Rotational levels of ¹¹B¹²C up to J = 80

For the ⁴Σ⁻ state of ¹¹B¹²C, with electron spin ignored, let ρ = r/(1.483 Å) > 0 be the scaled bond length and z = 1 − 1/ρ. At rotational quantum number J, in cm⁻¹,

H_J = 1.335(−d²/dρ² + J(J + 1)/ρ²) + V, V = 267700z² − 248000z³ − 333000z⁴ + 5000z⁵ + 2500000z⁶.

The constant B = 1.335 belongs to the reduced mass 5.7417 u. V was fitted to B3LYP/def2-TZVPP energies from 1.25 to 1.94 Å (rms error 5 cm⁻¹ about its unrounded minimum) and made to keep a single well outside that range; the rounded numbers define H_J.

Bound the lowest eigenvalue E(J) for J ≤ 80, and the rotational constant B₀ = 1.335⟨1/ρ²⟩ of the J = 0 state. All claims are about this model, not about experiment.

Bounds, including the coefficients of linear ones, the range of B₀'s percentage change and any figure marked "at least", are rounded outwards (lower ones down, upper ones up). Gaps and percentages come from the printed numbers.

By Sturm's theorem V ≥ 177760(z − 0.00034)² − 0.1 for all z < 1. The right side is Kratzer's potential, 177760/ρ² − 355399.1/ρ + 177639. Its 1/ρ² term joins the centrifugal one, leaving a Coulomb problem at any J. With g = 177760/1.335 = 133153.558 and n = ½ + √(g + (J + ½)²),

E(J) ≥ 177760·0.99966²·(1 − g/n²) − 0.1.

At J = 0, n = 365.402464 and E ≥ 486; at J = 80, n = 374.176074 and E ≥ 8696. The curve 174000(z + 0.003)² − 5, also under V and with its own g = 130337.079, gives a lower bound β on the next level when n is raised by 1.

Trial functions ρ^p exp(−bρ) have rational moments. For J = 0 take p = 445.7 and b = 444, so that (891.4 − k)⟨zᵏ⁺¹⟩ = (3.4 − 2k)⟨zᵏ⟩ + k⟨zᵏ⁻¹⟩ and ⟨z⟩ = 0.00381, ⟨z²⟩ = 0.00112909, ⟨z³⟩ = 7.815×10⁻⁶, ⟨z⁴⟩ = 3.790×10⁻⁶, ⟨z⁵⟩ = 1.56×10⁻⁸ and ⟨z⁶⟩ = 2.13×10⁻⁸. The kinetic energy is 1.335·444²/890.4 = 295.571 and ⟨V⟩ = 302.257 − 1.938 − 1.262 + 8×10⁻⁵ + 0.053. The sum ε, rounded up below, is an upper bound, and with the variance σ² Temple's lower bound is ε − σ²/(β − ε).

J | Kratzer's bound | p | b | ε | σ² | β | Temple's bound
0 | 486 | 445.7 | 444 | 594.69 | 519 | 1440 | 594.06
20 | 1042 | 445.6 | 443 | 1150.58 | 520 | 1996 | 1149.95
40 | 2638 | 442.34 | 437 | 2751.92 | 544 | 3589 | 2751.26
60 | 5218 | 437.8 | 428 | 5359.54 | 576 | 6163 | 5358.81
80 | 8696 | 430.9 | 415 | 8908.49 | 618 | 9630 | 8907.62

At J = 80 the gap between the bounds, relative to the rotational energy 8314, is 2.6% with Kratzer's curve (200 ms) and 0.010% with Temple's (70 ms, given β). Mixing in the powers ρ^(p−2) to ρ^(p+2) gives [8908.28655, 8908.28739], or 1.0×10⁻⁵% (4 ms, given β, p and b), and with ρ^(p−4) to ρ^(p+4) the gap is 1.2×10⁻⁷% (6 ms). Those nine functions give 594.53515 ≤ E(0) ≤ 594.53516, 1150.42280 ≤ E(20) ≤ 1150.42281, 2751.75511 ≤ E(40) ≤ 2751.75512, 5359.35857 ≤ E(60) ≤ 5359.35858 and 8908.28728 ≤ E(80) ≤ 8908.28729.

H_J is linear in λ = J(J + 1), so E is a minimum of linear functions and concave in λ. It lies above the chord from λ = 0 to 6480, and below the line given by the J = 0 trial function, whose ⟨1/ρ²⟩ is 888²/(891.4·890.4). For all 81 values of J at once,

594.53 + 1.28298λ ≤ E(J) ≤ 594.69 + 1.32633λ.

At J = 40 (λ = 1640) this reads 2698.6172 ≤ E ≤ 2769.8712. The chord loses 53 there, against 110 for Kratzer's curve.

B₀ is the slope at λ = 0, so it lies between the slopes of the chords on either side. The operator is just as well defined for the unphysical λ = ±¼. Thirteen functions give E ≥ 594.20357101 at λ = −¼, E ≤ 594.53515982 at 0 and E ≥ 594.86674778 at ¼, so 1.3263518 ≤ B₀ ≤ 1.3263553. Zero-point motion thus changes the rotational constant of ¹¹B¹²C by −0.6479% to −0.6475%. Dunham's first-order estimate, with ω = 2√(1.335·267700) and a₁ = −248000/267700 − 2, is B + 3B²(1 + a₁)/ω = 1.3263853, too high by at least 3.0×10⁻⁵.

Concavity also makes the rigid rotor E(0) + B₀λ an upper bound. Its certified excess, beside the usual centrifugal estimate (1.335²/267700)λ², is:

J | excess | estimate
20 | [1.1800, 1.1816] | 1.17439
40 | [17.9969, 18.0028] | 17.9061
60 | [89.624, 89.637] | 89.182
80 | [281.007, 281.031] | 279.55

At J = 80 the estimate is too low by at least 1.4.

Gaps and ratios use the printed bounds unless stated. Intermediate decimals and uncertified values are each rounded from full precision.